Magnetization curves of an Ising model on the stretched triangular lattice, with J₁, J₂, J₃, J₄ and J₆

The infinite stretched triangular lattice consists of the integer points (x, y) with x + y even, with metric R² = x² + 5y². Each site has a spin σ = ±1, and H = Σ J σᵢσⱼ, counting each pair once, with couplings labelled by symmetry class.

class | R² | example | pairs per site
1 | 4 | (0,0) to (2,0) | 1
2 | 6 | (0,0) to (1,1) | 2
3 | 14 | (0,0) to (3,1) | 2
4 | 16 | (0,0) to (4,0) | 1
6 | 24 | (0,0) to (2,2) | 2

Bound the least energy per site E₀ at each magnetization M from 0 to 1, for (J₁, J₂, J₃, J₄, J₆) = (5, −5, 5, 1, 4), (10, 7, 3, 2, 1), (4, 1, 1, 1, 1), (4, 2, 2, 1, 2) and (−5, 4, 2, 3, 3).

With spatial averages M = ⟨σ⟩ and C = ⟨σᵢσⱼ⟩, the energy per site is E = J₁C₁ + 2J₂C₂ + 2J₃C₃ + J₄C₄ + 2J₆C₆. An inequality that holds in every state of a small cluster can be averaged over all the cluster's symmetry images. That makes it a linear constraint on these moments in any configuration, periodic or not. Below, a, b, c, … are the values on a cluster's sites, in order, and brackets give the classes of their pairs. Coexisting domains of two structures attain the chord between their points (M, E). Kanamori's method proves a chord to be E₀ by writing E minus the chord as a sum of nonnegative terms.

For (5, −5, 5, 1, 4), E = 5C₁ − 10C₂ + 10C₃ + C₄ + 8C₆. A search of periodic cells suggests these structures, with moments (M, C₁, C₂, C₃, C₄, C₆):
I: σ = −1 only where x ≡ 0, 1, 2 mod 6 (6-site cell); (0, −1/3, 1/3, −1, −1/3, −1/3); E = −18
II: σ = −1 only where x ≡ 0, 1 mod 5 (5-site cell); (1/5, −3/5, 1/5, −3/5, 1/5, −3/5); E = −78/5
III: σ = −1 only where x ≡ 0, 1 mod 6 (6-site cell); (1/3, −1/3, 1/3, −1/3, −1/3, −1/3); E = −34/3
IV: σ = +1 everywhere; (1, 1, 1, 1, 1, 1); E = 14

On the pair a (0,0), b (3,1) [in class 3], L₁ = ⟨(1−a)(1−b)⟩ = 1 − 2M + C₃ ≥ 0.
On the triangle a (0,0), b (4,0), c (1,1) [ac in class 2; bc in 3; ab in 4], ⟨(b+c−a)²⟩ = 3 − 2C₂ + 2C₃ − 2C₄ ≥ 1, as the sum is odd, so L₂ = 1 − C₂ + C₃ − C₄ ≥ 0.
On (−2,0), (2,0), (0,2) [ab in 4; ac, bc in 6], (a+b+c)² ≥ 1 gives L₃ = 1 + C₄ + 2C₆ ≥ 0.
On (1,−1), (0,0), (3,1) [ab in 2; bc in 3; ac in 6], (a+b+c)² ≥ 1 gives L₄ = 1 + C₂ + C₃ + C₆ ≥ 0.
On (0,0), (2,0), (1,1) [ab in 1; ac, bc in 2], (a+b−c)² ≥ 1 gives L₅ = 1 + C₁ − 2C₂ ≥ 0.
Chord I–II is exact, as E − (12M − 18) = 6L₁ + 2L₂ + 3L₃ + 2L₄ + 5L₅ ≥ 0.
On (0,0), (2,2) [in class 6], L₆ = ⟨(1−a)(1−b)⟩ = 1 − 2M + C₆ ≥ 0.
Chord II–III is exact, as E − (32M − 22) = 10L₁ + L₃ + 5L₅ + 6L₆ ≥ 0.
On (0,0), (4,0) [in class 4], L₇ = ⟨(1−a)(1−b)⟩ = 1 − 2M + C₄ ≥ 0.
Chord III–IV is exact, as E − (38M − 24) = 10L₁ + 5L₅ + 8L₆ + L₇ ≥ 0.

So in a field, with energy E − hM, M = 0 for 0 < h < 12, M = 1/5 for 12 < h < 32, M = 1/3 for 32 < h < 38 and M = 1 for h > 38. A linear program at fixed M also bounds E₀, starting from the range that the one-site moment leaves each term alone (Fréchet's inequalities). The table gives its bound at the M of I, II and III as larger clusters are admitted, and the worst gap there, relative to the 18 by which I beats a random arrangement with the same M, which has E = 0.

M | 0 | 1/5 | 1/3 | gap
each term alone (Fréchet) | −34 | −122/5 | −18 | 89%
plus L on ≤ 3 sites | −18 | −78/5 | −34/3 | 0

For (10, 7, 3, 2, 1), E = 10C₁ + 14C₂ + 6C₃ + 2C₄ + 2C₆. The candidates are:
V: σ = −1 only where x ≡ 0, 1 mod 4 (4-site cell); (0, −1, 0, 0, 1, −1); E = −10
II: M = 1/5, E = −38/5
VI: σ = −1 only where x ≡ 0 mod 4 (4-site cell); (1/2, 0, 0, 0, 1, 0); E = 2
VII: σ = −1 only where x ≡ 0 mod 5 (5-site cell); (3/5, 1/5, 1/5, 1/5, 1/5, 1/5); E = 34/5
IV: M = 1, E = 34

On (−2,0), (0,0), (1,1) [ab in 1; bc in 2; ac in 3], (a+b+c)² ≥ 1 gives L₈ = 1 + C₁ + C₂ + C₃ ≥ 0.
On (−2,0), (0,0), (2,0) [ab, bc in 1; ac in 4], (a+b+c)² ≥ 1 gives L₉ = 1 + 2C₁ + C₄ ≥ 0.
On the parallelogram a (0,0), b (2,0), c (−1,1), d (1,1) [ab, cd in 1; ac, ad, bd in 2; bc in 3], ⟨(a+b+c+d−1)²⟩ = 5 − 8M + 4C₁ + 6C₂ + 2C₃ ≥ 1, so L₁₀ = 2 − 4M + 2C₁ + 3C₂ + C₃ ≥ 0.
On a (1,−1), b (0,0), c (2,0), d (−1,1), e (3,1) [bc in 1; ab, ac, bd, ce in 2; be, cd in 3; de in 4; ad, ae in 6], ⟨(a+b+c+d+e)²⟩ = 5 + 2C₁ + 8C₂ + 4C₃ + 2C₄ + 4C₆ ≥ 1, so L₁₁ = 2 + C₁ + 4C₂ + 2C₃ + C₄ + 2C₆ ≥ 0.
Chord V–II is exact, as E − (12M − 10) = L₈ + L₉ + 3L₁₀ + L₁₁ ≥ 0.
On a (−2,0), b (0,0), c (2,0), d (−1,1), e (1,1) [ab, bc, de in 1; ad, bd, be, ce in 2; ae, cd in 3; ac in 4], ⟨(a+b+c+d+e−2)²⟩ = 9 − 20M + 6C₁ + 8C₂ + 4C₃ + 2C₄ ≥ 1, so L₁₂ = 4 − 10M + 3C₁ + 4C₂ + 2C₃ + C₄ ≥ 0.
Chord II–VI is exact, as E − (32M − 14) = 2L₆ + 2L₁₀ + 2L₁₂ ≥ 0.
On (0,0), (1,1) [in class 2], L₁₃ = ⟨(1−a)(1−b)⟩ = 1 − 2M + C₂ ≥ 0.
On (0,0), (2,0) [in class 1], L₁₄ = ⟨(1−a)(1−b)⟩ = 1 − 2M + C₁ ≥ 0.
Chord VI–VII is exact, as E − (48M − 22) = 2L₁ + 2L₆ + 2L₁₂ + 6L₁₃ + 4L₁₄ ≥ 0.
Chord VII–IV is exact, as E − (68M − 34) = 6L₁ + 2L₆ + 2L₇ + 14L₁₃ + 10L₁₄ ≥ 0.
So M = 0 for 0 < h < 12, M = 1/5 for 12 < h < 32, M = 1/2 for 32 < h < 48, M = 3/5 for 48 < h < 68 and M = 1 for h > 68. At M = 0 the linear program's bound, with Fréchet's inequalities always kept, drops from −10 to −21/2 without L₈, −12 without L₉, −16 without L₁₀ and −12 without L₁₁. No other single L matters there.

For (4, 1, 1, 1, 1), E = 4C₁ + 2C₂ + 2C₃ + C₄ + 2C₆. The candidates are:
V: M = 0, E = −5
II: M = 1/5, E = −21/5
III: M = 1/3, E = −7/3
VII: M = 3/5, E = 11/5
IV: M = 1, E = 11

Chord V–II is exact, as E − (4M − 5) = L₂ + L₃ + L₉ + L₁₀ ≥ 0.
Chord II–III is exact, as E − (14M − 7) = L₁ + (1/2)L₃ + L₆ + (1/2)L₁₂ + (5/2)L₁₄ ≥ 0.
Chord III–VII is exact, as E − (17M − 8) = L₁ + 2L₆ + (1/2)L₇ + (1/2)L₁₂ + (5/2)L₁₄ ≥ 0.
Chord VII–IV is exact, as E − (22M − 11) = 2L₁ + 2L₆ + L₇ + 2L₁₃ + 4L₁₄ ≥ 0.
So M = 0 for 0 < h < 4, M = 1/5 for 4 < h < 14, M = 1/3 for 14 < h < 17, M = 3/5 for 17 < h < 22 and M = 1 for h > 22.

For (4, 2, 2, 1, 2), E = 4C₁ + 4C₂ + 4C₃ + C₄ + 4C₆. The candidates are:
V: M = 0, E = −7
II: M = 1/5, E = −31/5
VII: M = 3/5, E = 17/5
IV: M = 1, E = 17

Chord V–II is exact, as E − (4M − 7) = (5/3)L₂ + (4/3)L₃ + (2/3)L₉ + L₁₀ + (2/3)L₁₁ ≥ 0.
Chord II–VII is exact, as E − (24M − 11) = 2L₁ + 4L₆ + L₁₂ + L₁₄ ≥ 0.
Chord VII–IV is exact, as E − (34M − 17) = 4L₁ + 4L₆ + L₇ + 4L₁₃ + 4L₁₄ ≥ 0.
So M = 0 for 0 < h < 4, M = 1/5 for 4 < h < 24, M = 3/5 for 24 < h < 34 and M = 1 for h > 34.

For (−5, 4, 2, 3, 3), E = −5C₁ + 8C₂ + 4C₃ + 3C₄ + 6C₆. The candidates are:
VIII: σ = −1 only where 3x − y ≡ 0, 2, 6, 12 mod 16 (8-site cell); (0, 1/2, −1/4, −1/4, 0, −1/2); E = −17/2
IX: σ = −1 only where y ≡ 0 mod 3 (3-site cell); (1/3, 1, −1/3, −1/3, 1, −1/3); E = −8
X: σ = −1 only where 3x − y ≡ 0, 6 mod 20 (10-site cell); (3/5, 3/5, 1/5, 1/5, 1/5, 1/5); E = 6/5
IV: M = 1, E = 16

On the sites of L₉, (a−b+c)² ≥ 1 gives L₁₅ = 1 − 2C₁ + C₄ ≥ 0.
On (0,0), (1,1), (2,2) [ab, bc in 2; ac in 6], (a+b+c)² ≥ 1 gives L₁₆ = 1 + 2C₂ + C₆ ≥ 0.
On a (−2,0), b (0,0), c (2,0), d (−1,1), e (3,1), f (0,2), g (2,2), add these lines, whose means follow the arrows:
  −(b + c + d + e + f + g) → −6M
  fg − bc − 2ab → −2C₁
  3df + 2ad + ce + eg − bd → 6C₂
  3cd + be + dg + ef → 6C₃
  2ac + de → 3C₄
  3cf + 2af + bg → 6C₆
  cg − bf → 0, in a further class 5, with R² = 20
Over 2⁷ states the least sum is −7, so L₁₇ = 7 − 6M − 2C₁ + 6C₂ + 6C₃ + 3C₄ + 6C₆ ≥ 0.
Chord VIII–IX is exact, as E − ((3/2)M − 17/2) = (5/2)L₄ + (9/4)L₁₅ + 2L₁₆ + (1/4)L₁₇ ≥ 0.
On the sites of L₁₇, add:
  −3(a + d + e + g) − 4(c + f) → −20M
  fg − bc − 2ab → −2C₁
  ad + ce + df + eg → 4C₂
  be + cd + dg + ef → 4C₃
  2ac + de → 3C₄
  2(af + cf) + bg → 5C₆
  cg − bf → 0, in class 5
Over 2⁷ states the least sum is −10, so L₁₈ = 10 − 20M − 2C₁ + 4C₂ + 4C₃ + 3C₄ + 5C₆ ≥ 0.
Chord IX–X is exact, as E − ((69/2)M − 39/2) = 3L₁ + (19/4)L₆ + 7L₁₃ + (9/4)L₁₅ + (1/4)L₁₈ ≥ 0.
Chord X–IV is exact, as E − (37M − 21) = 4L₁ + 6L₆ + (1/2)L₇ + 8L₁₃ + (5/2)L₁₅ ≥ 0.
So M = 0 for 0 < h < 3/2, M = 1/3 for 3/2 < h < 69/2, M = 3/5 for 69/2 < h < 37 and M = 1 for h > 37.

The searches whose results were kept took 0.3 s, with candidate clusters and inequalities already listed.